A pseudospin-7/2 Bose gas with collision energies 6, 1, 0, 7: bounds for all particle numbers

N bosons share the 8 states of a pseudospin f = 7/2, such as the lowest Landau level of a sphere with 7 vortices. With n_F the number of pairs of total spin F = 1, 3, 5, 7,
H = 6 n₁ + n₃ + 7 n₇.
Bound the ground-state energy E_N for every N, and the energy per pair e = lim 2E_N/N².

Bounds are rounded outwards (lower ones down, upper ones up).

The energy per pair is linear in the fractions x_F of pairs with each F, and any condensate bounds it from above. In one Zeeman state the x_F are squared Clebsch–Gordan coefficients, and the energies are about 7 for |7/2⟩, 3.769 for |5/2⟩, 3.387 for |3/2⟩ and 4.180 for |1/2⟩. The lowest has x = (0, 10/33, 10/39, 63/143). Among all superpositions of two Zeeman states, the following have the two lowest interior minima. The state √p |7/2⟩ + √(1 − p) |−3/2⟩ has 7 p² + (1453/429) (1 − p)² + (581/429) p(1 − p), which is 4417/1716 ≤ 2.575 at p = 3/10. The state √p |7/2⟩ + √(1 − p) |−1/2⟩ has at most 7 p² + 4.1802 (1 − p)² + (602/429) p(1 − p), which is at most 2.943 at p = 0.356. A search over all 8 amplitudes finds nothing below the best of these, so e ≤ 2.575, with x ≈ (0, 0.371, 0.314, 0.315).

For k = 1, …, 7, the rank-k multipole's square, N + 2 Σ R_k(F) n_F with the 6j symbol R_k(F) = 8{7/2 7/2 F; 7/2 7/2 k}, isn't negative. So G_k = Σ R_k(F) x_F ≥ −1/(N − 1), which tends to 0. Minimizing over the x_F under such conditions bounds e from below. Start from e ≥ 0 at x₅ = 1, and each time impose the violated one that gains most.
1. G₂ = (85 x₁ + 5 x₃ − 55 x₅ + 49 x₇)/105 is −11/21 there. Imposing G₂ ≥ 0 gives e ≥ 0.916, at x₃ = 11/12 and x₅ = 1/12. In its place, G₁ (which was −0.048) would give 0.403 and G₃ (which was −0.013) would give 0.031.
2. G₁ = (−59 x₁ − 39 x₃ − 3 x₅ + 49 x₇)/63 is −4/7 there. Imposing G₁ ≥ 0 gives e ≥ 2.574, at x₃ = 49/132, x₅ = 49/156 and x₇ = 45/143. In its place, G₄ (which was −0.36) would give 1.590.
All 7 now hold. As Σ x_F = 1,
6 x₁ + x₃ + 7 x₇ = 4417/1716 + (665/143) G₂ + (1659/572) G₁ + (340/143) x₁,
so for every N, (4417/1716) N(N − 1) − (4319/572) N ≤ 2E_N ≤ (4417/1716) N(N − 1).

The two sides meet: e = 4417/1716, against a mean of 65/18 over all pair states. So the condensate √(3/10) |7/2⟩ + √(7/10) |−3/2⟩ is a global minimum, and any other also has G₁ = G₂ = x₁ = 0. Unrounded, the best condensate has G₁ = 0, G₂ = 0, G₃ ≈ 0.21, G₄ = 0, G₅ ≈ 0.11, G₆ ≈ 0.23, G₇ ≈ 0.084.

At finite N, the bounds on E_N are:
N | ≥ (same certificate) | ≥ (linear program at this N) | ≤ (diagonalization) | ≤ (condensate)
6 | 15.9 | 15.9 | 24.6 | 38.7
8 | 41.8 | 41.8 | 51.7 | 72.1
9 | 58.6 | 58.6 | 71.0 | 92.7
12 | 124.5 | 124.5 | 139.5 | 169.9
16 | 248.4 | 248.4 | 269.6 | 308.9